Raising a 2-RDM bound without knowing the answer: 8 electrons in 7 orbitals of dichlorosilylene with its Cl1–Si–Cl3 angle at 105°

Dichlorosilylene (Cl₂Si, SMILES Cl[Si]Cl, with its heavy atoms numbered from the left), with its Cl1–Si–Cl3 angle set to 105°. It lies in the yz plane. Bond lengths in Å: Cl1–Si, Si–Cl3 2.05. We keep 8 electrons in 7 localized RHF/cc-pVDZ orbitals, and freeze the other 40. Filled in the mean field: 1 = σ(Si–Cl3), 2 = s(Si), 3 = px(Cl3), 4 = p(Cl3). Empty: 5 = px(Si), 6 = σ*(Cl1–Si), 7 = σ*(Si–Cl3).

H = Σ h_pq E_pq + ½ Σ (pq|rs)(E_pq E_rs − δ_qr E_ps), where E_pq = a_p†a_q + b_p†b_q, and a and b annihilate up and down electrons. Our bounds are for this finite model, defined by these rounded integrals, with h_pq = h_qp, (pq|rs) = (qp|rs) = (rs|pq) and all others zero. Repulsion integrals under 8 were replaced by their mean field. All energies are in millihartree.
h11 = −3741, h22 = −2348, h33 = −3169, h44 = −3178, h55 = −2157, h66 = −1848, h77 = −2406, h12 = −179, h14 = −18, h16 = −36, h17 = 298, h24 = −43, h26 = −37, h27 = −280, h35 = 170, h46 = 110, h47 = −15, h67 = 57
(11|11) = 627, (11|22) = 282, (11|33) = 461, (11|44) = 462, (11|55) = 300, (11|66) = 283, (11|77) = 411, (22|22) = 453, (22|33) = 217, (22|44) = 212, (22|55) = 361, (22|66) = 334, (22|77) = 334, (33|33) = 495, (33|44) = 450, (33|55) = 249, (33|66) = 223, (33|77) = 323, (44|44) = 515, (44|55) = 235, (44|66) = 225, (44|77) = 321, (55|55) = 355, (55|66) = 315, (55|77) = 315, (66|66) = 362, (66|77) = 306, (77|77) = 362
(12|12) = 9, (13|13) = 51, (14|14) = 49, (17|17) = 75, (25|25) = 73, (26|26) = 48, (27|27) = 48, (34|34) = 27, (35|35) = 26, (37|37) = 13, (46|46) = 12, (47|47) = 13, (56|56) = 21, (57|57) = 21, (67|67) = 23
(11|12) = 25, (11|17) = −73, (11|24) = 9, (11|27) = 64, (11|35) = −27, (11|46) = −17, (11|67) = −21, (22|14) = 10, (22|17) = 51, (22|26) = 19, (22|27) = −19, (22|35) = 33, (22|46) = 17, (22|47) = 8, (22|67) = 23, (33|12) = 9, (33|16) = 8, (33|17) = −82, (33|27) = 45, (33|35) = −61, (33|46) = −34, (33|67) = −14, (44|12) = 8, (44|16) = 9, (44|17) = −88, (44|26) = 9, (44|27) = 45, (44|35) = −54, (44|46) = −44, (44|67) = −13, (55|12) = 9, (55|17) = 34, (55|26) = −11, (55|27) = 11, (55|35) = 27, (55|46) = 12, (66|12) = 8, (66|17) = 38, (66|26) = −22, (66|35) = 23, (66|46) = 18, (77|12) = 14, (77|27) = 22
(12|17) = 9, (12|27) = 18, (13|25) = 15, (13|37) = −14, (13|57) = 17, (14|26) = 11, (14|47) = −16, (14|67) = 14, (15|57) = 8, (16|17) = −8, (16|67) = 9, (17|35) = 33, (17|46) = 21, (23|25) = 14, (25|37) = 8, (25|56) = −16, (25|57) = 16, (26|27) = 16, (26|67) = 9, (27|67) = −9, (35|46) = 14

We want a good lower bound on the energy E of the lowest singlet, and will compare with a trial state only at the end. The variational 2-RDM (two-electron reduced density matrix) lower bound, or bootstrap, is a semidefinite program. Its unknowns are the one- and two-body moments (expectation values), and it minimizes ⟨H⟩ under conditions that the true state meets. The moments that it finds, the minimizer, need not be those of any state. They can be taken real, and averaged over spin rotations and the changes of orbitals' signs that leave H unchanged. We start with the sum rules ⟨N⟩ = 8, ⟨E_pq N⟩ = 8⟨E_pq⟩ and ⟨S²⟩ = 0, and with ⟨O†O⟩ ≥ 0 for every O that removes two electrons (the P condition), adds two (Q) or moves one (G). At each step we try further conditions, going on to larger ones, up to a limit, if none gains much. We shortlist them by their results, and from that list keep the cheapest that gains at least half as much as the best.

For orbital 1, say, n1 = E11, m1 = 2 − n1, S1 is its spin, and z1, s1 and d1 project on zero, single and double occupation. Numbers are computed in floating point unless they are called proved. Proved bounds are rounded outwards. Unproved energies and gains can be off by 1 in their last digit, as we round them so that they add up. Working uses the printed numbers, an expectation value given without working uses the unrounded moments, and a 0 may be a small number rounded.

Step 1. P, Q and G give −14745.994. We show a few of the moments, rounded, in units of 10⁻⁴.
moment | meaning | minimizer
n5 | electrons in px(Si) | 499
m2 | holes in s(Si) | 491
n7 | electrons in σ*(Si–Cl3) | 172
m2n5 | holes in s(Si) times electrons in px(Si) | 837
m2n7 | holes in s(Si) times electrons in σ*(Si–Cl3) | 203
m1n7 | holes in σ(Si–Cl3) times electrons in σ*(Si–Cl3) | 176
S3·S5 | spin correlation of px(Cl3) and px(Si) | −46
S1·S7 | spin correlation of σ(Si–Cl3) and σ*(Si–Cl3) | −29
S4·S6 | spin correlation of p(Cl3) and σ*(Cl1–Si) | −16
E52² | a pair from s(Si) to px(Si) | −2588
E62² | a pair from s(Si) to σ*(Cl1–Si) | −1102
E71E53 | electrons from σ(Si–Cl3) to σ*(Si–Cl3) and from px(Cl3) to px(Si) | −1102

Erdahl's T1 condition is ⟨O†O + OO†⟩ ≥ 0 for any sum O of products of three annihilators. The three-body terms cancel. T2 is like T1, but for products of a creator followed by two annihilators. The negative eigenvalues of the whole T1 matrix, over spin orbitals, add up to −645 in those units, with most weight on products of the orbitals 127 (12%), 256 (9%), 257 (8%) and 225 (8%). Those of T2 add up to −3330, led by 2†25 (3%), 5†17 (3%), 2†46 (3%) and 2†36 (3%).

To find the numbered tests, we scan thousands of simple inequalities at the minimizer, and pick a few that it breaks, favouring short ones with a large estimated gain.

(1) An odd number of electrons in σ(Si–Cl3), s(Si) and σ*(Si–Cl3) leaves a net spin. With Y = m1 + m2 − n7 − 1 and T = S1 + S2 + S7, Y + 2Tz is odd, so its square is at least 1, and averaging over rotations gives 3Y² + 4T² ≥ 3.
⟨Y²⟩ = ⟨1 − m1 − m2 + 3 n7 + 2 z1 + 2 z2 + 2 d7 + 2 m1m2 − 2 m1n7 − 2 m2n7⟩ = 10000 − 116 − 491 + 3(172) + 2(31) + 2(235) + 2(64) + 2(62) − 2(176) − 2(203) = 9935
⟨T²⟩ = ⟨¾ s1 + ¾ s2 + ¾ s7 + 2 S1·S2 + 2 S1·S7 + 2 S2·S7⟩ = ¾(54) + ¾(22) + ¾(44) + 2(−10) + 2(−29) + 2(−1) = 10
⟨3Y² + 4T² − 3⟩ = 3(9935) + 4(10) − 30000 = −155, which is impossible.

T2′ extends T2 by letting each of its two squares add its own single annihilators, on any of the same orbitals, to O.
(2) This tests the amplitude for moving a pair from s(Si) to σ*(Cl1–Si) with the T2′ operators u = n6a2, v = m4a2 and w = E26a6, writing (u,v) for ⟨u†v + vu†⟩.
(u,u) = ⟨n6 + 2 d6⟩ = 99 + 2(37) = 173
(v,v) = ⟨m4 + 2 z4⟩ = 44 + 2(5) = 54
(w,w) = ⟨1 − ½ m2 − n6 + d6 + ½ m2n6⟩ = 10000 − ½(491) − 99 + 37 + ½(154) = 9769.5
(u,v) = ⟨m4n6⟩ = 64
(u,w) = ⟨−E62²⟩ = 1102
(v,w) = 0
For O = 9u − 9v − w, (O,O) = 81(173) + 81(54) + 9769.5 − 162(64) − 18(1102) + 18(0) = −2047.5, which is impossible.

Braces limit O to some orbitals. Three sets in braces give the orbitals for each of O's three factors. Doublet or quartet limits O to that spin. We can ask that a few orbitals have a positive reduced density matrix, with only the electron numbers and spins that the other orbitals can complete. Its higher moments are new unknowns, shared with any other condition on those orbitals. A triangle inequality says that the probabilities of an occupation pattern on three spin orbitals and of its opposite have a nonnegative sum.
A condition's cost is its number of Lagrange multipliers: one for an equation or inequality, and r(r + 1)/2 for each spin block with r rows, which makes 3724 for P, Q and G. Its least eigenvalue is that of its matrix at the current minimizer, in the moments' units, with a row for each distinct product of operators. Its gain is the rise in the bound when we add it and solve again. A density matrix has a row for each allowed state. Higher moments are chosen to make the least eigenvalue as large as possible, even where kept conditions share them.
To search for good orbitals for a type of condition, we estimate the gains of many choices, solve with up to three of the most promising, and list the best. Other candidates may just take the orbitals of a numbered test. In all we solve with 18 conditions, and list 10.
condition | cost | least eigenvalue | gain
(1) alone | 1 | – | 0.037
density matrix of {1,2,7} | 105 | −0.64 | 0.224
density matrix of {2,4,6} | 105 | −0.93 | 0.057
quartet T1 on {1,2,3,5,6,7} | 210 | −10 | 0.118
density matrices of all pairs | 315 | −0.78 | 0.008
T2′ on {2,4,6}†{2,6}{4,6} | 423 | −9.2 | 0.048
T1 on {3,5}{1,2,6,7}{1,2,6,7} | 606 | −27 | 0.459
T2 on {2,5,7}†{1,2}{1,3,5} | 681 | −22 | 0.173
doublet T1 on {5,7}{2,5,6}{1,2,3,5,6} | 703 | −20 | 0.415
all triangle inequalities | 728 | −6.1 | 0.052
We keep T1 on {3,5}{1,2,6,7}{1,2,6,7}, and the bound rises to −14745.535.

Step 2. From here on we mostly pick moments that have changed a lot, or that a test below depends on.
moment | meaning | last minimizer | minimizer
m2m3 | holes in s(Si) times holes in px(Cl3) | 107 | 52
m3n6 | holes in px(Cl3) times electrons in σ*(Cl1–Si) | 47 | 18
n5n6 | electrons in px(Si) times electrons in σ*(Cl1–Si) | 45 | 23
S4·S5 | spin correlation of p(Cl3) and px(Si) | −8 | −11
E52² | a pair from s(Si) to px(Si) | −2588 | −2616

The negative eigenvalues of T1 add up to −334, led by 127 (15%), 456 (8%), 227 (7%) and 255 (7%). Those of T2 add up to −2055, led by 5†17 (4%), 2†25 (3%), 7†26 (3%) and 5†27 (3%).

(3) An odd number of electrons in p(Cl3), px(Si) and σ*(Cl1–Si) leaves a net spin. With Y = m4 − n5 − n6 + 1 and T = S4 + S5 + S6, Y + 2Tz is odd, so 3Y² + 4T² ≥ 3.
⟨Y²⟩ = ⟨1 + 3 m4 − n5 − n6 + 2 z4 + 2 d5 + 2 d6 − 2 m4n5 − 2 m4n6 + 2 n5n6⟩ = 10000 + 3(47) − 493 − 92 + 2(5) + 2(203) + 2(34) − 2(46) − 2(52) + 2(23) = 9890
⟨T²⟩ = ⟨¾ s4 + ¾ s5 + ¾ s6 + 2 S4·S5 + 2 S4·S6 + 2 S5·S6⟩ = ¾(37) + ¾(86) + ¾(25) + 2(−11) + 2(−16) + 2(0) = 57
⟨3Y² + 4T² − 3⟩ = 3(9890) + 4(57) − 30000 = −102, which is impossible.

We solve with 16 conditions, and list 9.
condition | cost | least eigenvalue | gain
(3) alone | 1 | – | 0.019
quartet T1 | 630 | −6.7 | 0.077
T2 on {1,6,7}†{1,7}{2,6,7} | 681 | −9.0 | 0.098
doublet T1 on {5,7}{2,5,6}{1,2,3,5,6} | 703 | −15 | 0.149
doublet T1 on {1,2,5}{1,2,3,7}{2,3,5,7} | 741 | −16 | 0.152
T1 on {1,2,5,6,7} | 875 | −19 | 0.226
T1 on {6,7}{2,5,6,7}{1,2,4,5,7} | 1008 | −16 | 0.207
density matrices of {1,2,6,7} and {2,5,6,7} | 1804 | −0.59 | 0.848
quartet T2 on {2,5,6,7}†{1,4,5,6,7}{2,4,5,6,7} | 1830 | −14 | 0.358
We keep the density matrices of {1,2,6,7} and {2,5,6,7}, and the bound rises to −14744.687.

Step 3.
moment | meaning | last minimizer | minimizer
m1m2 | holes in σ(Si–Cl3) times holes in s(Si) | 51 | 14
m2m4 | holes in s(Si) times holes in p(Cl3) | 60 | 22
n5n7 | electrons in px(Si) times electrons in σ*(Si–Cl3) | 119 | 58
E62E72 | electrons from s(Si) to σ*(Cl1–Si) and from s(Si) to σ*(Si–Cl3) | −345 | −367
E71E53 | electrons from σ(Si–Cl3) to σ*(Si–Cl3) and from px(Cl3) to px(Si) | −1096 | −1116

The negative eigenvalues of T1 add up to −85, led by 126 (14%), 357 (6%), 236 (6%) and 246 (6%). Those of T2 add up to −597, led by 2†45 (4%), 7†26 (4%), 2†35 (4%) and 2†25 (4%).

We solve with 15 conditions, and list 11.
condition | cost | least eigenvalue | gain
quartet T1 | 630 | −2.1 | 0.019
all triangle inequalities | 728 | 0.59 | 0.000
density matrix of {2,3,5,7} | 902 | −0.10 | 0.213
quartet T2 on {2,5,6,7}†{1,4,5,6,7}{2,4,5,6,7} | 1830 | −3.1 | 0.034
doublet T2 on {1,2,3,5}†{2,3,5}{1,2,5,7} | 3240 | −3.3 | 0.040
T2 on {1,2,3,5,7}†{2,3,5}{2,3,5,7} | 3315 | −3.9 | 0.037
all of T1 | 6958 | −5.9 | 0.168
doublet T2 on {1,2,3,5,6,7}†{2,3,5}{1,2,3,7} | 7260 | −5.5 | 0.083
quartet T2 on {1,2,3,5,6,7}†{1,3,4,5,6,7}{2,3,4,5,6,7} | 8001 | −4.8 | 0.272
T2′ on {1,2,4,6,7} | 10455 | −6.1 | 0.096
T2 on {1,2,3,4,5,7}†{2,3,5,7}{2,4,5,6,7} | 20961 | −5.2 | 0.128
The last addition has cut the gain of quartet T2 on {2,5,6,7}†{1,4,5,6,7}{2,4,5,6,7} from 0.358 to 0.034. We keep the density matrix of {2,3,5,7}, and the bound rises to −14744.474.

Step 4.
moment | meaning | last minimizer | minimizer
n7 | electrons in σ*(Si–Cl3) | 171 | 164
m2m3 | holes in s(Si) times holes in px(Cl3) | 21 | 15
S2·S4 | spin correlation of s(Si) and p(Cl3) | −3 | −1
E62E72 | electrons from s(Si) to σ*(Cl1–Si) and from s(Si) to σ*(Si–Cl3) | −367 | −381
E71E35 | electrons from σ(Si–Cl3) to σ*(Si–Cl3) and from px(Si) to px(Cl3) | 123 | 119

The negative eigenvalues of T1 add up to −64, led by 126 (9%), 456 (9%), 236 (8%) and 246 (7%). Those of T2 add up to −390, led by 2†45 (5%), 7†26 (4%), 2†47 (3%) and 2†25 (3%).

Three-positivity is ⟨O†O⟩ ≥ 0 for every O with terms of degree one and three, with the three-body moments as new unknowns.
condition | cost | least eigenvalue | gain
all triangle inequalities | 728 | −0.26 | 0.000
all of T1 | 6958 | −4.6 | 0.112
quartet T2 on {1,2,3,5,6,7}†{1,3,4,5,6,7}{2,3,4,5,6,7} | 8001 | −3.9 | 0.138
three-positivity on {1,2,4,6,7} | 21330 | −3.7 | 0.162
T2 on {1,2,5,7}†{1,2,4,5,6,7}{2,3,4,5,6,7} | 21336 | −3.7 | 0.071
We keep all of T1, and the bound rises to −14744.362.

We stop here, as the conditions' gains have become small next to their total so far.

How much is still missing? The bound has risen by 1.632, while the sum of T2's negative eigenvalues, in units of 10⁻⁴, has gone from −3330 to −142. But that sum can't see what T2 itself misses, so a small one doesn't mean a small gap. To know, we need an upper bound.
A configuration lists the number of electrons in each orbital. The upper bound comes from a trial state, here the lowest singlet eigenvector, at −14744.051. Its main configurations, with their weights rounded down, are 2222000 96.5%, 2022200 1.7%, 1212101 0.32%, 2022002 0.22%, 2022020 0.21%, 0222002 0.20%. So the gap was 1.943 and is now 0.311, with 84% of it closed.

These four additions cost 10270. Leaving out each addition in turn would lose 0.000, 0.351, 0.157 and 0.112. So T1 on {3,5}{1,2,6,7}{1,2,6,7} could now be dropped. For comparison, P, Q and G would leave 0.764 with all of T1 at a cost of 6958, or 0.028 with all of T2′ at a cost of 74781.

For the conditions that we kept, the Lagrange multipliers write H as a constant plus terms with nonnegative expectation values (a sum-of-squares certificate, too long to print). Rounding them and the trial state, checking in exact arithmetic and rounding the result outwards proves −14744.363 ≤ E ≤ −14744.051.
Evaluating the certificate in the trial state shows where the remaining gap is, rounded so as to add up: 0.002 in P, 0.043 in Q, 0.105 in G, 0.066 in the density matrices of {1,2,6,7} and {2,5,6,7}, 0.019 in the density matrix of {2,3,5,7} and 0.076 in all of T1. The other condition has under 0.001.